An exciton in one subband of a thick well

The attraction v is the mean of 1/√(r² + z²) over a Gaussian separation z with standard deviation w = 2. In excitonic units the relative motion in the continuum plane has H = −½∇² + V, with V = −v. Enclose E, the lowest level with angular momentum m = 1.

Bounds are rounded outwards (lower ones down, upper ones up), and coefficients so as to lower each tangent and raise the parabola. Gaps and percentages come from the printed numbers.

On radial functions, with measure r dr, H = −½(d²/dr² + (1/r)d/dr) + 0.5/r² + V. Near 0, v ≈ 0.3989 ln(4.239/r), and far out v ≈ 1/r − 2/r³. Since V ≥ −1/r, the Coulomb level with no nodes, n = 3/2, gives E ≥ −1²/(2·1.5²) = −2/9. V is convex in 1/r, so it lies above its tangent at r = 3.2, −0.0504 − 0.7199/r. Hence E ≥ −0.0504 − 0.7199²/(2·1.5²) ≥ −0.1656. V is concave in r², so it lies below the parabola −0.2861 + 0.003977r² that touches at r = 4.7. Its frequency is ω = √0.007954, so E ≤ −0.2861 + 2ω ≤ −0.1077.

The positive function ψ = r (r + 0.91)^(0.4732) exp(−0.551r) has
  Hψ/ψ = V − 0.1518005 + 0.0465/r + 1.0407332/(r + 0.91) + 0.12464088/(r + 0.91)².
Interval arithmetic shows that this exceeds −0.153 everywhere, so by Barta's theorem E does too.
Some values, each from the unrounded v:
r | r·v | V | tangent | parabola | Hψ/ψ
0.1 | 0.150 | −1.50 | −7.25 | −0.286 | −0.0299
0.4 | 0.380 | −0.951 | −1.85 | −0.285 | −0.120
1 | 0.614 | −0.614 | −0.770 | −0.282 | −0.140
2 | 0.790 | −0.395 | −0.410 | −0.270 | −0.151
3 | 0.870 | −0.290 | −0.290 | −0.250 | −0.152
4 | 0.913 | −0.228 | −0.230 | −0.222 | −0.151
6 | 0.954 | −0.159 | −0.170 | −0.143 | −0.150
10 | 0.982 | −0.0982 | −0.122 | 0.112 | −0.149
20 | 0.995 | −0.0498 | −0.0864 | 1.30 | −0.149

Temple's E ≥ ⟨H⟩ − variance/(ρ − ⟨H⟩) needs a floor ρ under all but one level of m = 1. The tangent at r = 7, with n = 5/2, gives −0.0088 − 0.9038²/(2·2.5²) ≥ −0.0742. That is used as ρ. The trial φ = r (1 + 0.66r)exp(−0.66r) has Hφ = r (0.8712 − 0.143748r)exp(−0.66r) + Vφ, so ⟨H⟩ ≈ 0.1089 − 0.2590 = −0.1501, the first term being kinetic, with variance 1.07e-4. Subtracting 1.07e-4/0.0759 gives E ≥ −0.1516.

Lehmann's and Ritz's bounds from r (1 + αr)exp(−αr), with a geometric sequence of α chosen afresh in each row. The moments (uncertified) are Ritz's, and the variance is that of the mixture with the highest Temple bound. Gaps are relative to the binding at the best upper bound.
functions | first α | ratio | ⟨r⟩ | ⟨v⟩ | variance | lower | upper | gap/binding | seconds, given the α
1 | 0.66 | – | 4.09 | 0.259 | 1.1e-4 | −0.1516 | −0.1501 | 0.010 | 0.01
2 | 0.63 | 2 | 4.22 | 0.254 | 1.1e-5 | −0.15057 | −0.15042 | 0.0010 | 0.01
3 | 0.63 | 2 | 4.23 | 0.253 | 6.6e-6 | −0.150515 | −0.150434 | 5.4e-4 | 0.01
5 | 0.6 | 1.5 | 4.29 | 0.251 | 3.3e-7 | −0.1504906 | −0.1504870 | 2.4e-5 | 0.02
8 | 0.4 | 1.5 | 4.30 | 0.251 | 8.9e-9 | −0.15048843 | −0.15048830 | 8.6e-7 | 0.03

So −0.15048843 ≤ E ≤ −0.15048830. Half of the variance comes from r < 1.2 with one function, and from r < 0.25 with 8. Relative to the binding energy, the earlier lower bounds fall short of the best upper one by 48% (Coulomb), 10% (tangent) and 1.7% (Barta).

Some low levels:
m, level | tangent | parabola | lower | upper
0, 1 | −0.499 | −0.2708 | −0.38897 | −0.38896
1, 1 | −0.1656 | −0.1077 | −0.15049 | −0.15048
0, 2 | −0.1656 | −0.0532 | −0.11308 | −0.11306
2, 1 | −0.0742 | −0.0532 | −0.07159 | −0.07158
1, 2 | −0.0742 | −0.0306 | −0.06393 | −0.06392
0, 3 | −0.0742 | −0.01985 | −0.05252 | −0.05249
So 2p lies at least 0.0374 below 2s, with which 1/r makes it degenerate. The first two s levels' upper bounds give binding energies in the ratio 3.4, against 9 for 1/r.